An exciton on an ionized acceptor in a trap: a moment bootstrap for the energy, and which identities to add

Particles 1 and 2 move with masses 1 and 1 and charges −1 and 1, around a fixed particle 3 of charge −1. The distances of 1 and 2 from 3 are a and b, and from each other u. Throughout, ∇² stands for Σ∇ᵢ²/mᵢ and ∇f·∇g for Σ∇ᵢf·∇ᵢg/mᵢ, summed over the moving particles. Harmonic traps of frequencies 2.5 and 0.8 pull 1 and 2 towards 3. E is the ground-state energy. In units with ħ = 1, in which the Coulomb energy of unit charges at unit distance is 1,
  H = −∇²/2 + V, with V = 1/a − 1/b − 1/u + 25a²/8 + 8b²/25.
A large variational calculation gives E ≈ 4.26060 (computed). The task is to prove a lower bound without a basis set.

The configurations are |a − b| ≤ u ≤ a + b. The cosines of the triangle's angles at 1, 2 and 3 are c₁ = (a² + u² − b²)/(2au), c₂ = (b² + u² − a²)/(2bu) and c = (a² + b² − u²)/(2ab). The lowest state is unique and has no nodes, so it is a function of a, b and u. With Δ = ∇²,
  |∇a|² = 1, |∇b|² = 1, |∇u|² = 2, ∇a·∇b = 0, ∇a·∇u = c₁, ∇b·∇u = c₂, Δa = 2/a, Δb = 2/b, Δu = 4/u.

Let ψ be the lowest state, ⟨X⟩ the mean of X with weight |ψ|², and g = ∇ ln ψ. For any function f, ⟨f(H − E)⟩ = 0, which after integrating by parts reads
  ⟨f|g|²/2 + f(V − E) − Δf/4⟩ = 0.
For any vector field Y, integrating by parts gives
  ⟨Y·g + div Y/2⟩ = 0,
where div(h∇v) = ∇h·∇v + hΔv. Here Y and ∇f must stay bounded near the charges, have no jumps, and grow at most like a power, so that no boundary term is left. The bootstrap keeps a few of these identities, forgets that they come from a wave function, and allows any probability distribution of the configuration and of g that satisfies them. The bound is the lowest energy of any allowed distribution. An identity that this distribution already satisfies can't improve it alone. One that it violates may not either, if other distributions tie with it. To prove a bound, add the identities with multipliers, so that f and Y become sums, and κ multiplies the virial theorem, ⟨|g|²/2 − V′/2⟩ = 0, where V′ is the derivative of V with respect to a dilation, which multiplies each term by its degree in length. Completing the square in g gives
  ⟨f(V − E) − κV′/2 − Δf/4 + div Y/2 − |Y|²/(2(f + κ))⟩ ≤ 0, provided that f ≥ 0 and f + κ ≥ 0.
So if the function in these brackets is nowhere negative with E₀ in place of E, then (E − E₀)⟨f⟩ ≥ 0, and E ≥ E₀. “Proved” means that this was verified rigorously for all configurations by Bernstein subdivision. Proved bounds are rounded down, and the gaps and their percentages come from the bounds and E as printed. Limits are for ε → 0⁺, and a vanishing probability can still add to a mean that is large there. The distributions are rounded, so they meet even the kept identities only to within about 3% of their terms.

Each round scans a list of 29 simple identities for single additions, taking each f with its matching Y. It also looks for groups, by adding all the identities up to some degree and, if they gain, dropping the least useful in turn. It sets aside additions that gain too little, are numerically doubtful, or would bring more than 8 new identities or 20 in all. Of the rest it keeps the one with the largest estimate of ln(old gap/new gap)/(n + 1), even if another has a better bound. Here n is the number of identities added, and the gap is to the computed E. Any other additions shown are picked afterwards, and only if their bounds are worse and don't nearly tie. The tests on the distributions also come afterwards, and play no part in the choice.

Start with (1), (2), (3) and (4):
  (1) f = 1: ⟨|g|²⟩/2 + ⟨1/a⟩ − ⟨1/b⟩ − ⟨1/u⟩ + 25⟨a²⟩/8 + 8⟨b²⟩/25 − E = 0.
  (2) Y = ∇a: ⟨∇a·g⟩ + ⟨1/a⟩ = 0.
  (3) Y = ∇b: ⟨∇b·g⟩ + ⟨1/b⟩ = 0.
  (4) Y = ∇u: ⟨∇u·g⟩ + 2⟨1/u⟩ = 0.
With f = 1 and Y = ∇a + 1.1∇b + 0.5∇u, E ≥ 2.25 is proved, which leaves a gap of 2.0 to the computed E.
The allowed distribution with the lowest energy is about this one (computed), which no wave function has:
  probability 1 at a = 0.68, b = 0.61, u = 1.29 (in line on opposite sides of 3), with g = −∇a − 1.1∇b − 0.5∇u
  probability 0.78ε at a = 1, b = 1 + ε, u = ε (particles 1 and 2 together), with g = −∇a − 1.1∇b − 0.5∇u

Round 1. Some of the candidate identities, tested on this distribution with E = 2.25:
  (5) Y = u∇u: ⟨u∇u·g⟩ + 3 = 0.
    Here the left side is −4.00 + 3.00 ≈ −1.00.
  (6) Y = b∇b: ⟨b∇b·g⟩ + 3/2 = 0.
    Here the left side is −0.98 + 1.50 ≈ 0.52.
  (7) Y = a∇a: ⟨a∇a·g⟩ + 3/2 = 0.
    Here the left side is −1.02 + 1.50 ≈ 0.48.
  (8) Y = b∇u: ⟨b∇u·g⟩ + 2⟨b/u⟩ + ⟨c₂⟩/2 = 0.
    Here the left side is −1.89 + 2.51 + 0.50 ≈ 1.12.
  (9) Y = b∇a: ⟨b∇a·g⟩ + ⟨b/a⟩ = 0.
    Here the left side is −0.915 + 0.897 ≈ −0.018.
Adding identities to those kept so far would give (computed):
  (5), (6) and (7): E ≥ 4.00
  (8): no gain (meaning under about 1% of what is left to gain)
  (9): no gain
Keep (5), (6) and (7). Leaving one of them out would give, for example (computed):
  (5) and (6) alone: E ≥ 2.73
  (5) and (7) alone: E ≥ 3.76
With f = 1 and Y = (2.55a − 0.56)∇a + (1 + 0.56b)∇b + (0.5 − 0.2u)∇u, E ≥ 3.99 is proved, which leaves a gap of 0.27.
The allowed distribution with the lowest energy is about this one (computed), which no wave function has:
  probability 0.832 at a = 0.65, b = 0.85, u = 1.18 (103° apart as seen from 3), with g = −1.1∇a − 1.48∇b − 0.26∇u
  probability 0.14 at a = 0.65, b = 0.5, u = 1.15 (in line on opposite sides of 3), with g = −1.1∇a − 1.28∇b − 0.27∇u
  probability 0.028 at a = 3.05, b = 3, u = 0.05 (in line on the same side of 3), with g = −7.22∇a − 2.68∇b − 0.49∇u
  probability 0.43ε at a = 1 + ε, b = ε, u = 1 (particle 2 at 3, in line on the same side of 3), with g = −1.99∇a − ∇b − 0.3∇u

Round 2. Some of the candidate identities, tested on this distribution with E = 3.99:
  (10) The virial theorem, from ⟨[H, G]⟩ = 0 for the generator G of dilations: ⟨|g|²⟩/2 + ⟨1/a⟩/2 − ⟨1/b⟩/2 − ⟨1/u⟩/2 − 25⟨a²⟩/8 − 8⟨b²⟩/25 = 0.
    Here the left side is 3.11 + 0.75 − 0.85 − 0.69 − 2.10 − 0.28 ≈ −0.06.
  (11) Y = u∇a: ⟨u∇a·g⟩ + ⟨u/a⟩ + ⟨c₁⟩/2 = 0.
    Here the left side is −1.49 + 1.76 + 0.38 ≈ 0.65.
  (8) as above.
    Here the left side is −2.47 + 4.68 + 0.41 ≈ 2.62.
  (12) f = a: ⟨a|g|²⟩/2 − ⟨1/a⟩/2 + 1 − ⟨a/b⟩ − ⟨a/u⟩ + 25⟨a³⟩/8 + 8⟨ab²⟩/25 − E⟨a⟩ = 0.
    Here the left side is 4.18 − 0.75 + 1.00 − 1.28 − 2.25 + 3.32 + 0.38 − 2.86 ≈ 1.74.
  (13) Y = a∇b: ⟨a∇b·g⟩ + ⟨a/b⟩ = 0.
    Here the left side is −1.25 + 1.28 ≈ 0.03.
Adding identities to those kept so far would give (computed):
  (10): no gain
  (11): E ≥ 4.028
  (8), (12) and (13): E ≥ 4.101
Keep (8), (12) and (13). Leaving one of them out would give, for example (computed):
  (8) and (12) alone: no gain
  (8) and (13) alone: no gain
With f = 1 + 0.09a and Y = (3.05a − 0.793)∇a + (1 + 0.09a + 0.55b)∇b + (0.5 + 0.06b − 0.2u)∇u, E ≥ 4.097 is proved, which leaves a gap of 0.16.
The allowed distribution with the lowest energy is about this one (computed), which no wave function has:
  probability 0.74 at a = 0.76, b = 0.79, u = 1.23 (105° apart as seen from 3), with g = −1.43∇a − 1.41∇b − 0.28∇u
  probability 0.15 at a = 0.29, b = 1.28, u = 0.99 (in line on the same side of 3), with g = −0.089∇a − 1.69∇b − 0.37∇u
  probability 0.11 at a = 1.47, b = 1.15, u = 0.32 (in line on the same side of 3), with g = −3.26∇a − 1.56∇b − 0.45∇u
  probability 0.42ε at a = 0.5 + ε, b = ε, u = 0.5 (particle 2 at 3, in line on the same side of 3), with g = −0.7∇a − ∇b − 0.383∇u
  probability 0.27ε² at a = ε, b = ε + ε², u = ε² (both at 3, in line on the same side of 3), with g = 0.793∇a − ∇b − 0.5∇u
  probability 0.082ε at a = 1.2 + ε, b = ε, u = 1.2 (particle 2 at 3, in line on the same side of 3), with g = −2.59∇a − ∇b − 0.23∇u

Round 3. Some of the candidate identities, tested on this distribution with E = 4.097:
  (14) f = u: ⟨u|g|²⟩/2 − ⟨1/u⟩ − 1 + ⟨u/a⟩ − ⟨u/b⟩ + 25⟨a²u⟩/8 + 8⟨b²u⟩/25 − E⟨u⟩ = 0.
    Here the left side is 3.07 − 1.37 − 1.00 + 1.73 − 1.61 + 1.92 + 0.27 − 4.48 ≈ −1.47.
  (15) f = b: ⟨b|g|²⟩/2 − ⟨1/b⟩/2 − 1 + ⟨b/a⟩ − ⟨b/u⟩ + 25⟨a²b⟩/8 + 8⟨b³⟩/25 − E⟨b⟩ = 0.
    Here the left side is 2.96 − 0.83 − 1.00 + 1.52 − 1.06 + 1.96 + 0.27 − 3.70 ≈ 0.12.
  (9) as above.
    Here the left side is −1.38 + 1.52 ≈ 0.14.
  (16) Y = a∇u: ⟨a∇u·g⟩ + 2⟨a/u⟩ + ⟨c₁⟩/2 = 0.
    Here the left side is −2.10 + 2.01 + 0.27 ≈ 0.18.
  (17) Y = u∇b: ⟨u∇b·g⟩ + ⟨u/b⟩ + ⟨c₂⟩/2 = 0.
    Here the left side is −1.83 + 1.61 + 0.32 ≈ 0.10.
  (10) as above.
    Here the left side is 3.17 + 0.78 − 0.83 − 0.68 − 2.12 − 0.27 ≈ 0.05.
Adding identities to those kept so far would give (computed):
  (9), (14), (15) and (16): E ≥ 4.152
  (9) and (15): E ≥ 4.105
  (17): E ≥ 4.103
  (9): E ≥ 4.104
  (10): no gain
Keep (9), (14), (15) and (16). Leaving one of them out would give, for example (computed):
  (9), (14) and (15) alone: E ≥ 4.136
  (14), (15) and (16) alone: E ≥ 4.136
With f = 1 + 0.1a + 0.07b − 0.07u and Y = (−0.88 + 3.08a + 0.07b)∇a + (1.036 + 0.03a + 0.56b)∇b + (0.465 − 0.06a + 0.15b − 0.22u)∇u, E ≥ 4.148 is proved, which leaves a gap of 0.11.
One more round was tried, but did not end in a better proved bound.

With 14 identities, the gap is 5.6% of the first one.